Onsager's lower bound for Th³⁰⁺

The thorium ion Th³⁰⁺ has 60 electrons and a fixed nucleus, with H = Σᵢ(−½∇ᵢ² − 90/rᵢ) + W (continuum, nonrelativistic, atomic units), where W sums 1/rᵢⱼ over 1770 pairs. Bound its lowest energy E by replacing W with a one-electron potential.

Bounds are rounded outwards (lower ones down, upper ones up). Gaps and percentages come from the printed numbers.

The Hartree–Fock determinant [Kr] 4d¹⁰ 4f¹⁴ ¹S gives E ≤ −23966. Its repulsion, 7031, is a spherical Hartree energy of 7418 less X = 387 for exchange and self-interaction. Dropping W leaves hydrogenic shells with 2, 8, 18 and 32 electrons, so E ≥ −90²(2/2 + 8/8 + 18/18 + 32/32) = −32400.

Smear each electron into a unit cloud ∝ exp(−|x − xᵢ|²/s²). By Newton's theorem two clouds repel by at most 1/rᵢⱼ, and the 60 clouds minus any screening charge σ have positive Coulomb energy, a square that we drop. If σ is a sum of Gaussians with charges q and radii a,

W ≥ Σᵢu(rᵢ) − D,  u(r) = Σq erf(r/√(a² + s²))/r − 1/(√(2π)s),  D = ΣΣqq′/√(π(a² + a′²)).

The electrons are now independent, so E is at least the sum of the 60 lowest levels of −½∇² − 90/r + u, less D. One Gaussian, with q = 52.3, a = 0.17 and s = 0.047, makes u = 52.3 erf(r/√0.031109)/r − 1/(0.047√(2π)) and D = 52.3²/(0.17√(2π)) ≤ 6418.96. Sturm counts bound the levels from below, per electron: 1s² −3725.22, 2s² −703.87, 2p⁶ −699.06, 3s² −197.50, 3p⁶ −190.16, 3d¹⁰ −173.90, 4s² −84.96, 4p⁶ −80.75, 4d¹⁰ −71.78, 4f¹⁴ −56.85, so E ≥ −18495.62 − 6418.96 ≥ −24915.

Mean radii run from 0.017 to 0.37, so let each electron take, at each r, the allowed s that makes u largest. Each row refits the parameters (the first four rows start from the later ones), and its gap is measured from −23966.

Gaussians in σ | total charge | allowed widths | E ≥ | gap | gap/X | seconds
1 | 52.3 | 0.047 | −24915 | 949 | 2.45 | 0.5
3 | 59.9 | 0.039 | −24632 | 666 | 1.72 | 0.5
4 | 59.8 | 0.023, 0.069 | −24432 | 466 | 1.20 | 0.7
4 | 59.96 | 0.019, 0.042, 0.092 | −24382 | 416 | 1.07 | 0.6
1 | 49.8 | all | −24749 | 783 | 2.02 | 0.3
2 | 58.3 | all | −24366 | 400 | 1.03 | 0.5
3 | 59.6 | all | −24338 | 372 | 0.961 | 1
4 | 59.6 | all | −24336 | 370 | 0.956 | 2

Of the first row's gap, more Gaussians alone remove 30%, free widths alone 17%, and both 61%.

With the single width 0.039, (q, a) = (5.8, 0.048), (16.2, 0.11), (37.9, 0.3) gives D ≤ 7009.55 and, per electron, the lower bounds 1s² −3661.21, 2s² −669.03, 2p⁶ −657.10, 3s² −192.66, 3p⁶ −183.93, 3d¹⁰ −164.38, 4s² −75.01, 4p⁶ −70.72, 4d¹⁰ −61.93, 4f¹⁴ −49.49, so E ≥ −17622.28 − 7009.55 ≥ −24632.

The last row's (q, a) = (1.6, 0.016), (6.3, 0.046), (15.4, 0.12), (36.3, 0.3) gives D ≤ 7284.43 (the unrounded sum of self-energies near 63.8, 344, 788, 1752 and cross terms near 234, 230, 218, 852, 850, 1952). At a few radii, with one term for each Gaussian and the smeared electron's self-energy last, adding the terms as rounded:

r | best s | u(r) | screened charge 90 − ru
0.01 | 0.012 | 83 + 147 + 144 + 136 − 33 = 477 | 85.2
0.02 | 0.014 | 65 + 140 + 143 + 136 − 28 = 456 | 80.9
0.05 | 0.023 | 31.6 + 104.7 + 134.7 + 134.9 − 17.3 = 388.6 | 70.6
0.1 | 0.037 | 16.0 + 62.0 + 113.9 + 130.7 − 10.8 = 311.8 | 58.8
0.2 | 0.061 | 8.0 + 31.5 + 74.3 + 117.0 − 6.5 = 224.3 | 45.1
0.5 | 0.15 | 3.20 + 12.60 + 30.79 + 70.06 − 2.66 = 113.99 | 33.0
1 | 0.39 | 1.60 + 6.30 + 15.39 + 36.15 − 1.02 = 58.42 | 31.6

Its lowest levels, beside those of the bare nucleus:

subshell | electrons | −90²/2n² | level ≥ | running sum
1s | 2 | −4050 | −3588.15 | −7176.30
2s | 2 | −1013 | −650.80 | −8477.90
2p | 6 | −1013 | −632.02 | −12270.02
3s | 2 | −450 | −187.49 | −12645.00
3p | 6 | −450 | −178.06 | −13713.36
3d | 10 | −450 | −160.07 | −15314.06
4s | 2 | −253 | −69.85 | −15453.76
4p | 6 | −253 | −65.41 | −15846.22
4d | 10 | −253 | −57.02 | −16416.42
4f | 14 | −253 | −45.32 | −17050.90

So E ≥ −17050.90 − 7284.43 ≥ −24336, and the gap of 370 is 1.5% of the upper bound's size and 5.3% of the repulsion. Deleting each Gaussian in turn, without refitting, costs 61, 422, 1026 and 1945.

Evaluating each step in the determinant splits the gap (uncertified):

source | first row | last row
smearing | 415 | 162
square: clouds about their mean | 260 | 204
square: that mean minus σ | 229 | 1
the rest: orbital relaxation, mesh and rounding | 45 | 3

The hole energy, u minus the potential of σ, stands in for exchange. Per electron:

orbital | ⟨r⟩ | s there | exchange | hole energy | ratio
1s | 0.017 | 0.013 | −31.6 | −48.0 | 1.5
2s | 0.070 | 0.029 | −13.2 | −22.9 | 1.7
2p | 0.059 | 0.025 | −13.1 | −25.5 | 1.9
3s | 0.18 | 0.056 | −6.77 | −12.3 | 1.8
3p | 0.17 | 0.054 | −6.64 | −13.0 | 2.0
3d | 0.14 | 0.047 | −6.51 | −13.7 | 2.1
4s | 0.37 | 0.10 | −3.59 | −6.57 | 1.8
4p | 0.37 | 0.10 | −3.45 | −6.65 | 1.9
4d | 0.37 | 0.10 | −3.20 | −6.66 | 2.1
4f | 0.35 | 0.099 | −2.84 | −6.60 | 2.3

Summed over the determinant's electrons, hole energies overshoot exchange by 33, 94, 121 and 112 in shells n = 1, 2, 3 and 4. The gap is 8.5 times the 4f orbital's binding energy, 43.4, far too coarse for ionization energies.